Exactly solvable pieces for the mixed-spin (1, 2) Heisenberg model on the stacked deltoidal trihexagonal lattice, J = (1, 1/2, 1, 2/3, 1/3)

Spins 1 (A and B sites) and 2 (C sites) sit on the infinite stacked deltoidal trihexagonal lattice (identical layers directly above each other). Its 3D cell has six sites (A, B1 to B3, C1, C2), and B1(−1,1,0) is B1 shifted by (−1,1,0) cells. Each cell's 18 bonds form five symmetry classes:
class 1, J₁ = 1: A–B1, A–B1(−1,1,0), A–B2, A–B2(−1,0,0), A–B3, A–B3(0,1,0) (in a layer, making sheets)
class 2, J₂ = 1/2: B1–C1, B1–C2, B2–C1(0,1,0), B2–C2, B3–C1, B3–C2(−1,0,0) (in a layer, making sheets)
class 3, J₃ = 1: B1–B1(0,0,1), B2–B2(0,0,1), B3–B3(0,0,1) (between layers, making chains)
class 4, J₄ = 2/3: A–A(0,0,1) (between layers, making chains)
class 5, J₅ = 1/3: C1–C1(0,0,1), C2–C2(0,0,1) (between layers, making chains)
H = Σ J Sᵢ·Sⱼ counts each bond once, with ħ = 1. Bound the ground-state energy per site, e.

Decimal bounds are rounded outwards (lower ones down, upper ones up). Gaps and percentages come from the printed numbers.

Let cₖ be the mean of ⟨S·S⟩ over class k. The classes have 1, 1, 1/2, 1/6 and 1/3 bonds per site, so e = c₁ + (1/2)c₂ + (1/2)c₃ + (1/9)c₄ + (1/9)c₅. An operator inequality on a small piece, averaged over its symmetry copies, constrains c₁, c₂, c₃, c₄ and c₅ in any state. Minimizing e under such constraints gives a lower bound. A piece's sites are numbered as listed, and a sum of spins shares its letter with its quantum number.

Single bonds allow −2 ≤ c₁, c₃, c₄ ≤ 1 for spins 1 and 1, −3 ≤ c₂ ≤ 2 for spins 1 and 2 and −6 ≤ c₅ ≤ 4 for spins 2 and 2, so e ≥ −97/18, with the optimum c = (−2, −3, −2, −2, −6).

Stars.
(a) On the four-arm star {B1, A, B1(0,0,1), B1(0,0,−1), A(1,−1,0)}, K = S₂+S₃+S₄+S₅ and T = S₁+K give S₁·K = (1/2)T(T+1) − (1/2)K(K+1) − 1, with minimum −5 at (K, T) = (4, 3) (next −4 at (3, 2), then −3 at (2, 1)). Its bonds 1–2, 1–5 (class 1) and 1–3, 1–4 (class 3) give 2c₁ + 2c₃ ≥ −5, which the last optimum's −8 violates.
(b) On the five-arm star {C1, B1, B3, B2(0,−1,0), C1(0,0,1), C1(0,0,−1)}, K = S₂+…+S₆ and T = S₁+K give S₁·K = (1/2)T(T+1) − (1/2)K(K+1) − 3, with minimum −16 at (K, T) = (7, 5) (next −14 at (6, 4), then −12 at (5, 3)). Its bonds 1–2, 1–3, 1–4 (class 2) and 1–5, 1–6 (class 5) give 3c₂ + 2c₅ ≥ −16, which the last optimum's −21 violates.
(c) On the six-arm star {A, B1, B2, B3, B2(−1,0,0), B3(0,1,0), B1(−1,1,0)}, K = S₂+…+S₇ and T = S₁+K give S₁·K = (1/2)T(T+1) − (1/2)K(K+1) − 1, with minimum −7 at (K, T) = (6, 5) (next −6 at (5, 4), then −5 at (4, 3)). Its six bonds of class 1 give 6c₁ ≥ −7, which the last optimum's −12 violates.
(d) On the six-arm star {B1, A, B1(0,0,1), B1(0,0,−1), A(1,−1,0), C1, C2}, K = S₂+…+S₇ and T = S₁+K give S₁·K = (1/2)T(T+1) − (1/2)K(K+1) − 1, with minimum −9 at (K, T) = (8, 7) (next −8 at (7, 6), then −7 at (6, 5)). Its bonds 1–2, 1–5 (class 1), 1–6, 1–7 (class 2) and 1–3, 1–4 (class 3) give 2c₁ + 2c₂ + 2c₃ ≥ −9, which the last optimum's −14 violates.
(e) On the eight-arm star {A, B1, B2, B3, A(0,0,1), A(0,0,−1), B2(−1,0,0), B3(0,1,0), B1(−1,1,0)}, K = S₂+…+S₉ and T = S₁+K give S₁·K = (1/2)T(T+1) − (1/2)K(K+1) − 1, with minimum −9 at (K, T) = (8, 7) (next −8 at (7, 6), then −7 at (6, 5)). Its bonds 1–2, 1–3, 1–4, 1–7, 1–8, 1–9 (class 1) and 1–5, 1–6 (class 4) give 6c₁ + 2c₄ ≥ −9, which the last optimum's −16 violates.
By (a), (b), (c), (d) and (e), e = (1/12)(2c₁ + 2c₃) + (1/18)(3c₂ + 2c₅) + (1/36)(6c₁) + (1/6)(2c₁ + 2c₂ + 2c₃) + (1/18)(6c₁ + 2c₄) ≥ −5/12 − 8/9 − 7/36 − 3/2 − 1/2 = −7/2, now at c = (−7/6, −2, −4/3, −1, −5).

Complete multipartite pieces gain nothing, as c = (−7/6, −2, −4/3, −1, −5) still satisfies all 3 inequalities kept for these pieces, which aren't listed here.

Trial states give upper bounds.
Put B1, B2 and B3 down and A, C1 and C2 up, reversing with each step along the third axis. Then 6 of 6, 6 of 6, 3 of 3, 1 of 1 and 2 of 2 bonds are antiparallel, so c = (−1, −2, −1, −1, −4) and e ≤ −55/18 < −3.0555.
On each antiparallel bond, with i up and j down, now apply exp(−2iθ SˣᵢSʸⱼ), and write s = sin θ, u = cos θ. These gates commute, and a partner of spin S shortens a site's mean spin by u^(2S). Summing 2S over a site's partners gives m = 16 (A, B1, B2, B3) and 14 (C1, C2). With g = uᵐ⁻¹, a gated bond's ⟨S·S⟩ is multiplied by gᵢgⱼ + s(gᵢ + gⱼ):
  c₁ = −u³⁰ − 2su¹⁵
  c₂ = −2u²⁸ − 2su¹³ − 2su¹⁵
  c₃ = −u³⁰ − 2su¹⁵
  c₄ = −u³⁰ − 2su¹⁵
  c₅ = −4u²⁶ − 8su¹³
At s = 0.07, c ≈ (−1.0639, −2.1376, −1.0639, −1.0639, −4.2950) and e ≤ −3.2600.

Each row keeps the pieces above it, except in the last column. Gaps run from the exact fractions above to the −3.2600 of the gated state, relative to its magnitude.
pieces added | inequalities kept for these pieces (the strongest for each left side) | e ≥ | gap | e ≥ from these and single bonds
single bonds | 10 | −5.3889 | 65% | −5.3889
stars | 27 | −3.5000 | 7.4% | −3.5000
complete multipartite pieces | 3 | −3.5000 | 7.4% | −4.6667
The last column also rests on:
  2c₁ + 2c₂ ≥ −8, from equal weights on the square {B1, B3, A, C1} (opposite corners first)
  2c₁ + c₃ + c₄ ≥ −6, from equal weights on the square {A, B1(0,0,1), B1, A(0,0,1)} (opposite corners first)
  for complete multipartite pieces, e = (5/18)c₁ + (7/18)c₃ + (1/9)c₅ + (1/4)(2c₁ + 2c₂) + (1/9)(2c₁ + c₃ + c₄) ≥ −5/9 − 7/9 − 2/3 − 2 − 2/3 = −14/3
Of the inequalities kept in all rows together, 23 aren't printed above, as no bound in the table needs them.

So −3.5000 ≤ e ≤ −3.2600. The gated state leaves slack 0.7444 in (a), 0.9972 in (b), 0.6166 in (c), 0.4692 in (d) and 0.4888 in (e). Multiplied by 1/12, 1/18, 1/36, 1/6 and 1/18, that is 26%, 23%, 7%, 33% and 11% of the gap of 0.2400. With e ≤ −3.2600, single bonds and the lettered inequalities force −1.167 ≤ c₁ ≤ −0.473; c₂ ≤ −1.297; c₃ ≤ −0.186; c₅ ≤ −2.840.

Varying J₄ alone also uses:
  2c₁ + 2c₄ ≥ −5, from equal weights on the four-arm star {A, B1, B2, A(0,0,1), A(0,0,−1)}
The bound is then a broken line:
J₄ | optimal c | e ≥
0 to 1 | (−7/6, −2, −4/3, −1, −5) | −61/18 − (1/6)J₄
1 to 2 | (−1, −2, −3/2, −3/2, −5) | −119/36 − (1/4)J₄